A trapped particle with a non-parabolic dispersion

(a) A particle on the line has the energy K + 4x², with ħ = 1 and K = 36p⁴ + |p|³ + p², where p is its momentum. Enclose its lowest level, written 4E₀.
(b) Enclose its lowest level among odd states, written 4E₀. The rest is as in (a).

Bounds are rounded outwards (lower ones down, upper ones up). Gaps and percentages come from the rounded numbers as printed.

(a) In momentum space the trap acts as the kinetic energy and K as the potential. Renaming p as x and dividing by 4 gives H = −d²/dx² + V. Here V = 9x⁴ + |x|³/4 + x²/4. The ground state has no node, so work among even states. By symmetry all formulas are written for x > 0.

For real W(x), integrating ‖ψ′ + Wψ‖² by parts gives H = A†A + U, with A = d/dx + W and U = V + W′ − W² (W(0) = 0 leaves no boundary term). As A†A ≥ 0, E₀ ≥ inf U, and a number lies under U if the difference can be written with no negative term.

With W = ax, U = 9x⁴ + x³/4 + (1/4 − a²)x² + a, and inf U is largest near a = 2.15. For W = 2x,
  W′ = 2 and W² = 4x²
  U = 9x⁴ + x³/4 − 15x²/4 + 2
  U − 19/12 = 9x⁴ + x³/4 − 15x²/4 + 5/12 = x(x − 1/2)²(9x + 37/4) + (13/4)(x − 37/104)² + 53/9984 ≥ 0
so E₀ ≥ 19/12 > 1.583.

With W = bx² + ax, U = (9 − b²)x⁴ + (1/4 − 2ab)x³ + (1/4 − a²)x² + 2bx + a, and inf U is largest near a = 2.04 and b = 1.05. For W = x² + 41x/20,
  W′ = 2x + 41/20 and W² = x⁴ + 41x³/10 + 1681x²/400
  U = 8x⁴ − 77x³/20 − 1581x²/400 + 2x + 41/20
  U − 101/50 = 8x⁴ − 77x³/20 − 1581x²/400 + 2x + 3/100 = x(x − 3/5)²(8x + 23/4) + (27/400)(x − 2/3)² + x/50 ≥ 0
so E₀ ≥ 101/50 = 2.02.

Upper bound. The mean energy of any trial state is at least E₀. The state ψ = e^(−a²x²/2) has ⟨xⁿ⁺²⟩/⟨xⁿ⟩ = (n + 1)/(2a²) and ⟨x⟩ = 1/(√π·a), and kinetic energy a²/2. So ⟨H⟩ = a²/2 + 27/(4a⁴) + 1/(4√π·a³) + 1/(8a²), which has a minimum near a = 1.75, and a = 7/4 gives E₀ ≤ 49/32 + 1728/2401 + 16/(343√π) + 2/49 < 2.319.

So 2.020 ≤ E₀ ≤ 2.319, a gap of 13% of the zero-point energy. Numerically (uncertified) E₀ ≈ 2.2761. On the same scale the lower bounds 1.583 and 2.020 miss it by 30% and 11%, and the upper by 1.9%.

(b) Here V = 9x⁴ + |x|³/4 + x²/4. Writing ψ = xf(|x|) makes f a radial function in 3 dimensions, with ∇²f = f″ + 2f′/x and weight x². Below, x stands for |x|.

For real W(x), integrating ‖f′ + Wf‖² by parts gives H = A†A + U, with A = d/dx + W and U = V + div W − W², where div W = W′ + 2W/x (it is enough to treat f that vanish near x = 0).

With W = ax, U = 9x⁴ + x³/4 + (1/4 − a²)x² + 3a, and inf U is largest near a = 3.06. For W = 3x,
  div W = 9 and W² = 9x²
  U = 9x⁴ + x³/4 − 35x²/4 + 9
  U − 55/8 = 9x⁴ + x³/4 − 35x²/4 + 17/8 = (x − 2/3)²(9x² + 49x/4 + 19/12) + 2(x − 5/6)² + 7/216 ≥ 0
so E₀ ≥ 55/8 = 6.875.

With W = bx² + ax, U = (9 − b²)x⁴ + (1/4 − 2ab)x³ + (1/4 − a²)x² + 4bx + 3a, and inf U is largest near a = 2.54 and b = 1.05. For W = 9x²/10 + 13x/5,
  div W = 18x/5 + 39/5 and W² = 81x⁴/100 + 117x³/25 + 169x²/25
  U = 819x⁴/100 − 443x³/100 − 651x²/100 + 18x/5 + 39/5
  U − 15/2 = (x − 3/4)²(819x²/100 + 352x/45 + 8/15) + 59x³/1800 + 133x²/1600 ≥ 0
so E₀ ≥ 15/2 = 7.5.

With W = kx² + bx + a, U = (9 − k²)x⁴ + (1/4 − 2bk)x³ + (−2ak − b² + 1/4)x² + (4k − 2ab)x + 3b − a² + 2a/x, and inf U is largest near a = 0.230, b = 1.56 and k = 2.05. For W = 2x² + 8x/5 + 9/40,
  div W = 8x + 24/5 + 9/(20x) and W² = 4x⁴ + 32x³/5 + 173x²/50 + 18x/25 + 81/1600
  U = 5x⁴ − 123x³/20 − 321x²/100 + 182x/25 + 7599/1600 + 9/(20x)
  x(U − 239/30) = 5x⁵ − 123x⁴/20 − 321x³/100 + 182x²/25 − 15443x/4800 + 9/20 = (x − 5/6)²[(x − 1/3)²(5x + 41227/7500) + 941x/30000 + 2513/67500] + 37x⁴/1875 + 133x³/90000 ≥ 0
so E₀ ≥ 239/30 > 7.966.

Upper bound. The state f = e^(−a²x²/2) has ⟨xⁿ⁺²⟩/⟨xⁿ⟩ = (n + 3)/(2a²) and ⟨x⟩ = 2/(√π·a), and kinetic energy 3a²/2. So ⟨H⟩ = 3a²/2 + 135/(4a⁴) + 1/(√π·a³) + 3/(8a²), which has a minimum near a = 1.90, and a = 15/8 gives E₀ ≤ 675/128 + 1024/375 + 512/(3375√π) + 8/75 < 8.197.

So 7.966 ≤ E₀ ≤ 8.197, a gap of 2.9% of the height above the bottom of the well. Numerically (uncertified) E₀ ≈ 8.0956. On the same scale the lower bounds 6.875, 7.500 and 7.966 miss it by 15%, 7.4% and 1.6%, and the upper by 1.3%.